Quenched free energy of a disordered gas of trimers on a chain

Rods cover three consecutive sites of an infinite chain without overlapping. A step adds a site, with weight u if a rod starts there or v if it is empty. Steps are independently of type A with (u, v) = (1, 4) or B with (u, v) = (4, 1), with probabilities 3/4 and 1/4. Bound γ = lim ⟨ln Z⟩/N = −βf per step.

Bounds are rounded outwards (lower ones down, upper ones up), as are the least and greatest ratios below. Gaps come from the printed numbers.

The state is how many further sites are already covered, 0, 1 or 2. From the old state (row) to the new (column), the transfer matrices are A = [4 0 1; 1 0 0; 0 1 0] and B = [1 0 4; 1 0 0; 0 1 0].

By Jensen, averaging Z itself bounds γ from above: (3/4)A + (1/4)B = [13 0 7; 4 0 0; 0 4 0]/4 has the characteristic polynomial 4λ³ − 13λ² − 7 and top eigenvalue 3.4013, so γ ≤ 1.2242. Multiplying each type's matrix by some c > 0 only adds ⟨ln c⟩ to γ, but can improve this annealed bound (Morita). Annealing shifts the types' frequencies to 0.889 and 0.111, and c = (2, 5) counters that. It gives [29 0 26; 11 0 0; 0 11 0]/4, with eigenvalue 8.0152, and subtracting (3/4) ln 2 + (1/4) ln 5 leaves γ ≤ 1.1592. Such weights on runs of 2, 3 and 4 steps give 1.15686, 1.15611 and 1.155946. From below, ln Z is convex in the entries' logarithms, so each entry may be replaced by its geometric mean: [2.8284 0 1.4142; 1 0 0; 0 1 0] has eigenvalue 2.9869, and γ ≥ 1.0942.

End the product of matrices with the column e = (4, 1, 1), which doesn't change γ. A step M after the k steps W multiplies Z by a weighted mean of the ratios of WMe's components to We's, whatever came earlier. So the mean logarithms of the least and greatest ratio bound γ.
k = 0: Ae = (17, 4, 1): 1 to 17/4; Be = (8, 4, 1): 1 to 4. So ln 1 ≤ γ ≤ (3/4) ln(17/4) + (1/4) ln 4, or 0.000 ≤ γ ≤ 1.432.
k = 1: AAe = (69, 17, 4): 4 to 17/4; ABe = (33, 8, 4): 33/17 to 4; BAe = (21, 17, 4): 21/8 to 17/4; BBe = (12, 8, 4): 3/2 to 4. So (9/16) ln 4 + (3/16) ln(33/17) + (3/16) ln(21/8) + (1/16) ln(3/2) ≤ γ ≤ (3/4) ln(17/4) + (1/4) ln 4, or 1.110 ≤ γ ≤ 1.432.
k = 2: AAAe = (280, 69, 17): 280/69 to 17/4; AABe = (136, 33, 8): 33/17 to 2; ABAe = (88, 21, 17): 21/8 to 17/4; ABBe = (52, 12, 8): 3/2 to 2; BAAe = (85, 69, 17): 85/21 to 17/4; BABe = (49, 33, 8): 33/17 to 7/3; BBAe = (37, 21, 17): 21/8 to 17/4; BBBe = (28, 12, 8): 3/2 to 7/3. So 1.118 ≤ γ ≤ 1.269.
k = 3: AAAAe = (1137, 280, 69): 280/69 to 4.061; AAABe = (552, 136, 33): 33/17 to 69/35; AABAe = (369, 88, 21): 21/8 to 369/136; AABBe = (216, 52, 12): 3/2 to 27/17; ABAAe = (357, 85, 69): 85/21 to 69/17; ABABe = (204, 49, 33): 33/17 to 7/3; ABBAe = (165, 37, 21): 21/8 to 165/52; ABBBe = (120, 28, 12): 3/2 to 7/3; BAAAe = (348, 280, 69): 280/69 to 348/85; BAABe = (168, 136, 33): 33/17 to 168/85; BABAe = (156, 88, 21): 21/8 to 156/49; BABBe = (84, 52, 12): 3/2 to 12/7; BBAAe = (153, 85, 69): 85/21 to 153/37; BBABe = (81, 49, 33): 33/17 to 7/3; BBBAe = (105, 37, 21): 21/8 to 15/4; BBBBe = (60, 28, 12): 3/2 to 7/3. The unrounded ratios give 1.118 ≤ γ ≤ 1.163.

Gaps are relative to the plain annealed bound's excess over the last row's midpoint, 0.0683.
k | sequences | γ ≥ | γ ≤ | gap | time
3 | 16 | 1.118 | 1.163 | 66% | <0.01 s
4 | 32 | 1.144 | 1.163 | 28% | <0.01 s
5 | 64 | 1.1547 | 1.1615 | 10% | <0.01 s
6 | 128 | 1.1547 | 1.1571 | 3.5% | <0.01 s
7 | 256 | 1.15520 | 1.15610 | 1.3% | <0.01 s
8 | 512 | 1.15579 | 1.15610 | 0.45% | <0.01 s
10 | 2,048 | 1.155886 | 1.155927 | 0.060% | 0.01 s
12 | 8,192 | 1.1559120 | 1.1559176 | 0.0082% | 0.05 s
14 | 32,768 | 1.15591319 | 1.15591392 | 0.0011% | 0.2 s

The periodic chain AABA = [72 64 17; 17 16 4; 4 4 1] grows at 1.1200 per step, below γ. Long pure stretches, with eigenvalues 4.0606 and 2, give 1.2243, above γ.